Particular solutions in a convex hexagon

The vertices are A(6, 0), B(9, 4), C(8, 5), D(4, 6), E(0, 2) and F(0, 1), anticlockwise. Enclose the lowest eigenvalues of the continuum −∇² with hard walls.

Bounds are rounded outwards (lower ones down, upper ones up), and the relative error ε is rounded up.

In polar coordinates about a corner, with θ = 0 on the next side and continuous across the polygon, write [ν] = J_ν(0.79r) sin νθ. If ν is a multiple of 180°/angle, this vanishes on both adjacent sides. The sum u of the terms below solves −∇²u = 0.79²u exactly, and is fitted to be small on the walls. Every fit starts from an accurate finite-element estimate of the level.

corner | angle | terms | r, θ at (5, 3) | value there
A | 117.41° | 1.73[1.533] + 0.85[3.066] | 3.162, 55.3° | 0.931
B | 98.13° | −1.41[1.834] − 0.13[3.669] | 4.123, 59.0° | −0.618
C | 149.04° | 0.01[1.208] + 0.16[2.416] − 0.52[3.623] | 3.606, 47.7° | 0.052
D | 120.96° | 1.02[1.488] − 1.28[2.976] | 3.162, 63.4° | 0.578
E | 135° | 0.56[4/3] − 1.41[8/3] | 5.099, 101.3° | 0.664
F | 99.46° | −0.03[1.810] − 1.75[3.619] | 5.385, 31.3° | −0.611

side | u at its midpoint, corner by corner | proved bound on its size along the side
AB | −0.0187 + 0.6258 − 0.1434 − 0.4571 = 0.0066 | 0.020
BC | 0.210 + 0.152 − 0.396 + 0.063 = 0.029 | 0.031
CD | 0.4398 − 0.4013 + 0.0754 − 0.1072 = 0.0067 | 0.020
DE | −0.309 + 0.251 − 0.178 + 0.232 = −0.004 | 0.022
EF | −0.1062 + 0.2741 − 0.0706 − 0.0974 = −0.0001 | 0.013
FA | 0.2164 + 0.0898 − 0.5163 + 0.2026 = −0.0075 | 0.013

On the disc of radius 2.6 about (5, 3), the angular mean of u is 0.996 J₀(0.79r), whose square integrates to 0.996²π×2.6²(J₀² + J₁²), with J₀ = 0.193 and J₁ = 0.573 at the rim. So ‖u‖ ≥ 2.77. Then ε = (wall maximum)√area/‖u‖ ≤ 0.031√33.5/2.77 ≤ 0.065, and Moler–Payne puts a level between 0.79²/(1 ± ε), in [0.586, 0.668]. It is λ₁, since finite elements prove λ₂ ≥ 1.31. Longer sums, with the wavenumber refitted, give:

terms | relative error ε | lower | upper | time
16 | 0.042 | 0.599 | 0.653 | 0.2 s
24 | 0.0019 | 0.6253 | 0.6278 | 0.3 s
32 | 0.00034 | 0.62631 | 0.62675 | 0.4 s
40 | 2.3×10⁻⁵ | 0.626517 | 0.626546 | 0.5 s
48 | 2.1×10⁻⁶ | 0.6265302 | 0.6265329 | 0.6 s

With one corner left out and all 32 terms placed at the others, ε is 0.017 without A (ν = 1.533), 0.016 without D (ν = 1.488), 0.0097 without C (ν = 1.208), 0.0034 without E (ν = 4/3), 0.00099 without B (ν = 1.834) and 0.00065 without F (ν = 1.810).

Higher levels are enclosed in the same way, and numbered by finite-element bounds on their neighbours.

level | the one before ≤ | the next ≥ | ε, 48 terms | enclosure
2 | 0.627 | 1.77 | 1.4×10⁻⁵ | 1.326654 to 1.326692
3 | 1.33 | 2.10 | 2.5×10⁻⁶ | 1.7991229 to 1.7991320
4 | 1.80 | 3.01 | 2.2×10⁻⁵ | 2.129802 to 2.129897